Cutting the dianion of ovalene into fragments: lower bounds in the Hubbard model

The neutral parent is C₃₂H₁₄, with the SMILES c1cc2ccc3cc4ccc5ccc6ccc7cc8ccc1c1c2c3c2c4c5c6c7c2c81. Its 32 carbons, numbered in that order, have one π orbital each, and the 41 bonds are 1–2–…–32, 1–22, 3–24, 6–25, 8–27, 11–28, 14–29, 17–30, 19–32, 23–32 and 26–31. The Hamiltonian is H = −t Σ hᵢⱼ + U Σ nᵢ↑nᵢ↓, where hᵢⱼ = Σσ (c†ᵢσ cⱼσ + h.c.) hops along a bond. Here t = 1 and U = 8, so energies are in units of t.

We bound E₀, the lowest energy of this finite lattice model with 34 π electrons, using interacting pieces of at most six atoms.

Bounds are rounded outwards (lower ones down, upper ones up). Gaps and percentages come from the printed numbers.

From above, the best determinant found, with Sᶻ = 1, gives 3.956 and a matrix-product state of bond dimension 300 gives E₀ ≤ −0.006, with a hopping energy of −25.9. For a lower bound, put xᵢ = nᵢ − 1 and qᵢ = xᵢ²/2. Since Σxᵢ = 2, the on-site terms equal 8Σqᵢ + 8, and any multiple μ(Σxᵢ − 2) can be subtracted. If H is cut into pieces, E₀ is at least the sum of their lowest eigenvalues, each taken over all electron numbers N and spins S (Anderson's bound).

Start with the bonds. Each term is shared equally among those of the 41 pieces that contain it. Here μ = 3.6, which leaves a constant of 15.2. Like pieces share a row.

piece | how many | N, S | energy ≥
−h₁₂ + 4(q₁ + q₂) − 1.8(x₁ + x₂) | 6 | 2, 0 | −0.829
−h₁,₂₂ + 4q₁ + (8/3)q₂₂ − 1.8x₁ − 1.2x₂₂ | 16 | 2, 0 | −0.953
−h₃,₂₄ + (8/3)(q₃ + q₂₄) − 1.2(x₃ + x₂₄) | 19 | 2, 0 | −1.071

So E₀ ≥ 15.2 − 6×0.829 − 16×0.953 − 19×1.071 = −25.371. The pieces' ground states disagree: ⟨q₁⟩ is 0.073 in {1, 2} but 0.094 in {1, 22} (the symmetry-averaged trial state has 0.053). Moving a little of a term to the piece where it contributes the higher energy raises the sum.

The next table tunes the shares, then adds a free-electron piece that spans the whole graph (its minimum is −Σ|one-electron levels|), and then lets overlapping pieces trade terms Sᵢ·Sⱼ, xᵢxⱼ and longer hops that cancel in the sum. Each entry has its own tuned μ.

pieces | how many | atoms in each | equal | tuned | free piece | trades | gap/hopping energy | seconds
bonds | 41 | 2 | −25.24 | −24.97 | −19.33 | −19.33 | 75% | 3.6
stars (an atom and its neighbours) | 32 | 3–4 | −8.68 | −6.07 | −6.07 | −6.00 | 23% | 5.1
connected triples | 68 | 3 | −12.50 | −10.65 | −10.65 | −10.29 | 40% | 8.7
hexagons | 10 | 6 | −5.52 | −5.34 | −5.34 | −5.33 | 21% | 24
connected sets of four | 132 | 4 | −11.15 | −5.61 | −5.61 | −5.38 | 21% | 53
bonds with all their neighbours | 41 | 4–6 | −7.78 | −4.43 | −4.43 | −4.08 | 16% | 84

For the bonds with all their neighbours, the three steps remove 43%, 0% and 5% of the equal shares' gap.

Here is a whole certificate on the hexagons, with the shares from the column “tuned” rounded. Here μ = 2.5, which leaves a constant of 13. Copies are images under the symmetries of H. A piece's slack is its mean in the symmetry-averaged trial state less its bound.

piece | copies | N, S | energy ≥ | slack
−(h₁₂ + h₁,₂₂ + h₂₃) − 0.5(h₃,₂₄ + h₂₂,₂₃) − 0.4h₂₃,₂₄ + 8(q₁ + q₂) + 4(q₃ + q₂₂) + 2.3(q₂₃ + q₂₄) − 2.5(x₁ + x₂) − 1.2(x₃ + x₂₂) − 0.7(x₂₃ + x₂₄) | 2 | 6, 0 | −1.928 | 0.481
−(h₃₄ + h₄₅ + h₅₆) − 0.5(h₃,₂₄ + h₆,₂₅) − 0.4h₂₄,₂₅ + 4q₃ + 8(q₄ + q₅) + 4.1q₆ + 2.4(q₂₄ + q₂₅) − 1.3x₃ − 2.5(x₄ + x₅) − 1.4x₆ − 0.7(x₂₄ + x₂₅) | 4 | 6, 0 | −1.904 | 0.519
−(h₆₇ + h₇₈) − 0.5(h₆,₂₅ + h₈,₂₇) − 0.4(h₂₅,₂₆ + h₂₆,₂₇) + 3.9(q₆ + q₈) + 8q₇ + 2.4(q₂₅ + q₂₆ + q₂₇) − 1.1(x₆ + x₈) − 2.5x₇ − 0.8(x₂₅ + x₂₇) − 0.9x₂₆ | 2 | 7, 1/2 | −1.748 | 0.566
−0.6(h₂₃,₂₄ + h₂₃,₃₂ + h₂₄,₂₅ + h₂₅,₂₆ + h₃₁,₃₂) − 0.5h₂₆,₃₁ + 3.3(q₂₃ + q₂₄) + 3.2(q₂₅ + q₃₂) + 2.8(q₂₆ + q₃₁) − 1.1(x₂₃ + x₂₄) − (x₂₅ + x₃₂) − 0.8(x₂₆ + x₃₁) | 2 | 7, 1/2 | −1.736 | 0.633

So E₀ ≥ 13 − 2×1.928 − 4×1.904 − 2×1.748 − 2×1.736 = −5.440. The slacks of all copies add up to 5.436, which is this certificate's gap up to rounding, and 38% of that lies in the piece on {3, 4, 5, 6, 24, 25} and its images. The best entry in the table of all the cuts gives −4.08 ≤ E₀ ≤ −0.006.